An exciton moving across a magnetic field

An electron and a hole with mass ratio m_h/m_e = 3 have pseudomomentum K = 0.25 across a field B = 0.5, which puts their guiding centres K/B = 0.5 apart. In units with reduced mass and Coulomb coupling 1, their relative motion has H = ½(p + A)² + (3/128)(x − 0.5)² + (3/128)y² − 1/r, with A = (−0.125y, 0.125x, 0). Enclose E, the lowest level with odd parity under z → −z, in the 3D continuum.

Bounds, including intermediate ones, are rounded outwards (lower ones down, upper ones up). Gaps and percentages come from the printed numbers.

Expanded, H = H₀ − 1/r with H₀ = ½p² + 0.03125ρ² − (3/128)x + 0.125L_z + 3/512, where ρ² = x² + y². Its normal modes have Ω⁴ − (5/32)Ω² + 0.002197 = 0, or Ω = 0.125 and 0.375, and motion along z is free. So its spectrum in the sector starts at E₀ = 0.25.

By the diamagnetic inequality in the half-space z > 0, 0.36(p + A)² − 1/r ≥ −0.125/0.72. The rest of H is at least 0.1197, so E ≥ −0.0540. Giving 0.32p² to the attraction puts its level n = 2 at −0.125/0.64. Then H₀ − 0.32p² has Ω⁴ − 0.07625Ω² + 4.727e-5 = 0, or Ω = 0.025 and 0.275; and a classical minimum of −3/352, so it's at least 0.1414. Together, E ≥ −0.0540. From above, the trial function r e^(−λr) with nℓ, m = 2p, 0 has ⟨H⟩ = 0.5λ² − 0.5λ + 3/512 + 0.09375/λ², and λ = 0.83 gives E ≤ 0.0714.

To prove E ≥ ε, show that H − ε has no negative eigenvalue. For a share t of the kinetic energy, write H − ε = [t(p² + λ²)/2 − 1/r] + W. The bracket is diagonal in the Sturmians, which are Coulomb functions with the common exponent λ and ⟨1/r⟩ = 1. Its entries are tλn − 1, with n = radial nodes + ℓ + 1, so only the first few are negative. If W ≥ 0, then W ≥ WP(PWP)⁻¹PW for any projector P (Aronszajn), and with P on a few Sturmians that leaves a finite matrix. For one function φ, with w = ⟨s, Wφ⟩ on each Sturmian s, the determinant changes sign, so that one negative eigenvalue is lifted, if ⟨φ, Wφ⟩ + Σw²/(tλn − 1) < 0. Sturmians left out of a table have w = 0.

Take t = 0.45, λ = 0.9 and ε = −0.003. Then H₀ − 0.225p² has Ω⁴ − 0.1Ω² + 3.5156e-4 = 0, or Ω = 0.06040 and 0.3104; and a classical minimum of −0.002197, so it's at least 0.18320. That is at least ε + tλ²/2 = 0.17925, so W ≥ 0. For the single Sturmian φ with nℓ, m = 2p, 0, which L_z annihilates,
  Wφ = [0.99/r − 0.396140625 + 0.03125ρ² − (3/128)x]φ.
The table has each operator's element between s and φ at λ = 1. By scaling, w is their sum with the weights −0.396140625/0.9 ≈ −0.44016, 0.03125/0.9³ ≈ 0.042867 and −0.0234375/0.9² ≈ −0.028935, plus 0.99 for s = φ.
s (nℓ, m) | overlap | ρ² | x | w | tλn − 1 | w²/(tλn − 1)
2p, 0 | 2 | 6 | 0 | 0.3669 | −0.19 | −0.7085
3p, 0 | −1 | −9 | 0 | 0.05436 | 0.215 | 0.01374
3d, 1 | 0 | 0 | −3√2/2 | 0.06138 | 0.215 | 0.01752
3d, −1 | 0 | 0 | 3√2/2 | −0.06138 | 0.215 | 0.01752
4p, 0 | 0 | 9√10/5 | 0 | 0.2440 | 0.62 | 0.09603
4d, 1 | 0 | 0 | √3/2 | −0.02506 | 0.62 | 0.0010
4d, −1 | 0 | 0 | −√3/2 | 0.02506 | 0.62 | 0.0010
4f, 0 | 0 | −12√10/5 | 0 | −0.3253 | 0.62 | 0.1707
5p, 0 | 0 | −3√5/5 | 0 | −0.05751 | 1.025 | 0.0032
5f, 0 | 0 | 6√5/5 | 0 | 0.1150 | 1.025 | 0.01290
The last column and ⟨φ, Wφ⟩ = 0.3669 add up to −0.0080 < 0. That lifts the bracket's only negative entry, so E ≥ −0.003.

Now P takes all Sturmians with n ≤ N. The upper bound is Rayleigh–Ritz's in the same shells, with its own λ, and both are checked in interval arithmetic.
N | functions | λ | t | lower | upper | gap/binding | seconds, given λ
2 | 1 | 0.9 | 0.45 | −0.002 | 0.072 | 0.33 | 0.02
3 | 4 | 0.75 | 0.55 | 0.008 | 0.058 | 0.22 | 0.04
4 | 10 | 1 | 0.357 | 0.0203 | 0.0351 | 0.067 | 0.03
6 | 35 | 1 | 0.349 | 0.0256 | 0.0288 | 0.014 | 0.04
8 | 84 | 1.2 | 0.259 | 0.02728 | 0.02783 | 0.0025 | 0.1
11 | 220 | 1.2 | 0.259 | 0.027567 | 0.027636 | 3.1e-4 | 0.5
15 | 560 | 1.2 | 0.259 | 0.0276084 | 0.0276115 | 1.4e-5 | 4
The binding energy obeys 0.2223885 ≤ E₀ − E ≤ 0.2223916, and relative gaps use its lower end. The earlier lower bounds fall short of the best upper one by 37% (diamagnetic inequality), 37% (shared kinetic energy) and 14% (one-function projection).

Perturbation theory from −1/8 adds 195/512 at first order, and −1.65 (ℓ = 1), −0.04285 (ℓ = 2) and −0.975 (ℓ = 3) at second order. Its total, −2.41, is below the best lower bound by 1100% of the binding energy.

Keeping only the lowest angular momenta, at N = 11 and the same λ, with t searched afresh:
max ℓ | its weight in ψ at N = 15 (uncertified) | lower | upper
1 | 0.9103 | −0.002 | 0.058
2 | 0.0135 | 0.005 | 0.055
3 | 0.0666 | 0.0232 | 0.0323
4 | 0.0020 | 0.0238 | 0.0315
5 | 0.0063 | 0.02680 | 0.02844

The best Ritz function's moments (uncertified), with the first trial's in brackets, are ⟨1/r⟩ ≈ 0.350 (0.415), ⟨x²⟩ ≈ 1.72 (2.18), ⟨y²⟩ ≈ 1.62 (2.18), ⟨z²⟩ ≈ 10.9 (6.53), ⟨x⟩ ≈ 0.299 (0) and ⟨L_z⟩ ≈ −0.0114 (0).

Varying K/B, which leaves E₀ the same:
K/B | binding at least | at most
0.05 | 0.22473 | 0.22475
0.3 | 0.22389 | 0.22392
0.5 | 0.22238 | 0.22240
0.65 | 0.22076 | 0.22079

The sector's lowest level of H + gx is concave in g, and its slope is the mean ⟨x⟩. So the chords between lower bounds at ±g and E ≤ 0.0276115 enclose that mean.
g | lower at g | lower at −g | mean ≥ | ≤
0.007 | 0.0293848 | 0.0251959 | 0.253 | 0.346
0.0007 | 0.0278145 | 0.0273956 | 0.290 | 0.309
0.00007 | 0.0276293 | 0.0275870 | 0.254 | 0.350
The exciton's velocity is dE/dK = 0.09375·(0.5 − ⟨x⟩), so 0.0179 ≤ dE/dK ≤ 0.0197, against 3/64 without the field.